Landau levels with both Rashba and Dresselhaus coupling

An electron in the continuum plane has H = ½π² + 0.4(σ_xπ_y − σ_yπ_x) + 0.3(σ_xπ_x − σ_yπ_y) − 0.125σ_z, with π = p + 0.25(−y, x) for a field B = 0.5, Pauli matrices σ and ħ = m = e = 1. With n the Landau index, the parity (−1)ⁿσ_z is conserved. Enclose E, the second Landau level of parity +1.

Bounds, including intermediate ones, are rounded outwards (lower ones down, upper ones up). Relative gaps and percentages come from the printed numbers.

The state (n, σ_z) has energy ½(n + ½) − 0.125σ_z. The Rashba term joins (n, ↑) to (n + 1, ↓), with the squared element 2·0.5·0.4²(n + 1) = 0.16(n + 1). The Dresselhaus term joins (n, ↓) to (n + 1, ↑), with 0.09(n + 1). The sector is a chain with energies aᵢ and bonds bᵢ from i to i + 1:
i | n, spin | aᵢ | bᵢ²
0 | 0, ↑ | 0.125 | 0.16
1 | 1, ↓ | 0.875 | 0.18
2 | 2, ↑ | 1.125 | 0.48
3 | 3, ↓ | 1.875 | 0.36
4 | 4, ↑ | 2.125 | 0.8
5 | 5, ↓ | 2.875 | 0.54
6 | 6, ↑ | 3.125 | 1.12
7 | 7, ↓ | 3.875 | 0.72
8 | 8, ↑ | 4.125 | 1.44
9 | 9, ↓ | 4.875 | 0.9
10 | 10, ↑ | 5.125 | 1.76
11 | 11, ↓ | 5.875 | 1.08

Cutting the chain gives upper bounds. For lower bounds, Cauchy–Schwarz trades each bond b of the tail for shifts −w and −b²/w of its two sites. If the tail then stays above ε, there are at most as many levels below ε as negative pivots dᵢ = aᵢ − ε − bᵢ²/dᵢ₊₁.

Keep 5 sites, with w alternating between 0.38 and 0.24 from b₄ on. Site 5 becomes 2.875 − 0.24 − 0.8/0.38 ≥ 0.529, and site 6 becomes 3.125 − 0.38 − 0.54/0.24 ≥ 0.495. Every two sites these rise by 0.16 and 0.25. At ε = 0.479:
  d₄ = 1.646 − 0.38 ≈ 1.266
  d₃ = 1.396 − 0.36/1.266 ≈ 1.1116
  d₂ = 0.646 − 0.48/1.1116 ≈ 0.2142
  d₁ = 0.396 − 0.18/0.2142 ≈ −0.4443
  d₀ = −0.354 + 0.16/0.4443 ≈ 0.0061
With one negative pivot, E ≥ 0.479. The plain cut at ε = 0.493 has
  d₄ = 1.632
  d₃ = 1.382 − 0.36/1.632 ≈ 1.1614
  d₂ = 0.632 − 0.48/1.1614 ≈ 0.2187
  d₁ = 0.382 − 0.18/0.2187 ≈ −0.441
  d₀ = −0.368 + 0.16/0.441 ≈ −0.0052
With two negative pivots, E ≤ 0.493.

Keep 10 sites, with w alternating between 0.21 and 0.34 from b₉ on. Site 10 becomes 5.125 − 0.34 − 0.9/0.21 ≥ 0.499285714, and site 11 becomes 5.875 − 0.21 − 1.76/0.34 ≥ 0.488529411. Every two sites these rise by 0.14 and 0.059. At ε = 0.480347256:
  d₉ = 4.394652744 − 0.21 ≈ 4.18465
  d₈ = 3.644652744 − 1.44/4.18465 ≈ 3.300538
  d₇ = 3.394652744 − 0.72/3.300538 ≈ 3.1765065
  d₆ = 2.644652744 − 1.12/3.1765065 ≈ 2.292064138
  d₅ = 2.394652744 − 0.54/2.292064138 ≈ 2.1590572425
  d₄ = 1.644652744 − 0.8/2.1590572425 ≈ 1.2741206505
  d₃ = 1.394652744 − 0.36/1.2741206505 ≈ 1.1121049336
  d₂ = 0.644652744 − 0.48/1.1121049336 ≈ 0.21303879688
  d₁ = 0.394652744 − 0.18/0.21303879688 ≈ −0.4502637812
  d₀ = −0.355347256 + 0.16/0.4502637812 ≈ 0.0000000019
With one negative pivot, E ≥ 0.480347256. The plain cut at ε = 0.480347345 has
  d₉ = 4.394652655
  d₈ = 3.644652655 − 1.44/4.394652655 ≈ 3.3169817074
  d₇ = 3.394652655 − 0.72/3.3169817074 ≈ 3.17758784623
  d₆ = 2.644652655 − 1.12/3.17758784623 ≈ 2.29218403597
  d₅ = 2.394652655 − 0.54/2.29218403597 ≈ 2.159069476893
  d₄ = 1.644652655 − 0.8/2.159069476893 ≈ 1.274122661148
  d₃ = 1.394652655 − 0.36/1.274122661148 ≈ 1.112105290466
  d₂ = 0.644652655 − 0.48/1.112105290466 ≈ 0.21303884638
  d₁ = 0.394652655 − 0.18/0.21303884638 ≈ −0.4502636739
  d₀ = −0.355347345 + 0.16/0.4502636739 ≈ −0.0000000024
With two negative pivots, E ≤ 0.480347345.

In exact arithmetic, with gaps relative to the cyclotron energy 0.5:
sites | first w | lower | upper | relative gap | seconds
2 | 0.59 | 0.31 | 1.05 | 1.5 | 0.03
3 | 0.44 | 0.47 | 0.72 | 0.50 | 0.04
4 | 0.29 | 0.478 | 0.528 | 0.10 | 0.04
5 | 0.38 | 0.479 | 0.493 | 0.028 | 0.04
6 | 0.24 | 0.4803 | 0.4819 | 0.0032 | 0.04
8 | 0.22 | 0.480347 | 0.480364 | 3.4e-5 | 0.04
10 | 0.21 | 0.480347256 | 0.480347345 | 1.8e-7 | 0.04
12 | 0.21 | 0.48034725671 | 0.48034725701 | 6.0e-10 | 0.04

The eigenstate's weights on sites 0 to 9 are about 0.1549, 0.1222, 0.4849, 0.1882, 0.0417, 0.0072, 7.4e-4, 8.2e-5, 5.4e-6 and 4.4e-7 (uncertified). They give ⟨σ_z⟩ ≈ 0.365. Second-order perturbation theory from site 1 gives 0.875 + 0.16/0.75 − 0.18/0.25 ≈ 0.368, which is below the best lower bound by 22% of 0.5.

The first three levels of each parity:
parity | level | lower | upper
+1 | 1 | −0.08369 | −0.08368
+1 | 2 | 0.48034 | 0.48035
+1 | 3 | 1.07525 | 1.07526
−1 | 1 | 0.05486 | 0.05487
−1 | 2 | 0.52616 | 0.52617
−1 | 3 | 0.93198 | 0.93199
The ground level has parity +1, and the first gap lies between 0.13854 and 0.13856, against 0.25 without spin–orbit coupling.